Levels of the one-dimensional well e^(−(x − 0.5)²) − 0.25e^(−(x + 0.5)²), from integrals of the potential

On the whole line, H = −d²/dx² − g v(x), with v = e^(−(x − 0.5)²) − 0.25e^(−(x + 0.5)²). Write its levels as −κ², with κ₁ > κ₂ > …. Bound κ₁ for g = 0.5, 1.5, 4, 8, 15 and 40, using only integrals of v and its derivatives. Relative errors are in brackets.

Bounds are rounded outwards (lower ones down, upper ones up). Percentages come from the printed numbers.

The Faddeev–Zakharov trace identities say that Σκ = I₁ + m₀, Σκ³ = I₃ − 3m₂, Σκ⁵ = I₅ + 5m₄ and Σκ⁷ = I₇ − 7m₆. The I are the Korteweg–de Vries integrals below, and mₙ = −∫₀^∞ kⁿ ln|t(k)| dk/π, where t is the transmission amplitude. Since |t| ≤ 1, the mₙ are moments of a positive measure, and dropping them gives bounds that alternate in direction.

Here v′ = (1 − 2x)e^(−(x − 1/2)²) + (1 + 2x)e^(−(1/2 + x)²)/4 and v″ = (−1 − 4x + 4x²)e^(−(x − 1/2)²) + (1/4 − x − x²)e^(−(1/2 + x)²). Over the whole line, and enclosed in interval arithmetic,
∫v ≈ 1.3293404
∫v² ≈ 0.9515595
∫v³ ≈ 0.7118034
∫v⁴ ≈ 0.5671600
∫v′² ≈ 1.3316463
∫vv′² ≈ 0.6058840
∫v″² ≈ 4.755112

I₁ = (1/4)∫gv ≈ 0.3323351g
I₃ = (3/16)∫g²v² ≈ 0.1784174g²
I₅ = (5/32)∫(g³v³ − g²v′²/2) ≈ 0.1112193g³ − 0.1040349g²
I₇ = (35/256)∫(g⁴v⁴ − 2g³vv′² + g²v″²/5) ≈ 0.07754141g⁴ − 0.1656714g³ + 0.1300226g²

For g ≤ 4 there is exactly one level: I₁ > 0 requires one, a wall at x = 0.75 removes at most one, and a validated node count finds none on either side of it. So κ₁ lies above I₁ and I₅^(1/5) (if I₅ > 0), and below I₃^(1/3) and I₇^(1/7). Cauchy–Schwarz does better: m₂² ≤ m₀m₄ raises the lower bound, and m₄² ≤ m₂m₆ lowers the upper one. Errors are measured from the middle of the node count's interval.
- g = 0.5: the four integrals are about 0.166168, 0.0446044, −0.0121063 and 0.0166431. So κ₁ is above 0.166 (42%), and below 0.355 (23%) and 0.558 (94%). Cauchy–Schwarz leaves 0.217 (25%) to 0.319 (11%), and node counting gives 0.2880 < κ₁ < 0.2881.
- g = 1.5: the four integrals are about 0.498503, 0.401439, 0.141287 and 0.125963. So κ₁ is above 0.498 (29%) and 0.676 (4.2%), and below 0.738 (4.6%) and 0.744 (5.4%). Cauchy–Schwarz leaves 0.690 (2.2%) to 0.7114 (0.82%), and node counting gives 0.70564 < κ₁ < 0.70565.
- g = 4: the four integrals are about 1.32934, 2.85468, 5.45348 and 11.3280. So κ₁ is above 1.329 (5.7%) and 1.4038 (0.40%), and below 1.4186 (0.65%) and 1.4145 (0.36%). Cauchy–Schwarz leaves 1.4060 (0.24%) to 1.41010 (0.047%), and node counting gives 1.409444 < κ₁ < 1.409445.

With any number of levels, κ₁³ ≤ I₃, κ₁⁷ ≤ I₇ and κ₁² ≥ I₅/I₃. If κ₁³ has to exceed I₃/2, then κ₁⁵ + (I₃ − κ₁³)^(5/3) ≥ I₅ is stronger.
- g = 8: the four integrals are about 2.65868, 11.4187, 50.2860 and 241.107. So κ₁ is below 2.252 (2.9%) and 2.1894 (0.078%), and above 2.098 (4.1%) and 2.1794 (0.38%). As I₁ exceeds the best upper bound, there are at least two levels. Node counting gives 2.18768 < κ₁ < 2.18769, and numerically κ ≈ 2.188 and 0.8847, whose cubes make up 98% of I₃.
- g = 15: the four integrals are about 4.98503, 40.1439, 351.957 and 3395.65. So κ₁ is below 3.43 (7.9%) and 3.195 (0.50%), and above 2.96 (6.9%) and 3.162 (0.54%). As I₁ exceeds the best upper bound, there are at least two levels. Node counting gives 3.1791 < κ₁ < 3.1792, and numerically κ ≈ 3.179, 1.954 and 0.2565, whose cubes make up 99% of I₃.
- g = 40: the four integrals are about 13.2934, 285.468, 6951.58 and 188111. So κ₁ is below 6.59 (19%) and 5.67 (2.8%), and above 4.93 (11%). As I₁ exceeds twice the best upper bound, there are at least three levels. Node counting gives 5.517 < κ₁ < 5.518, and numerically κ ≈ 5.518, 4.355, 3.067 and 1.506, whose cubes make up 99% of I₃.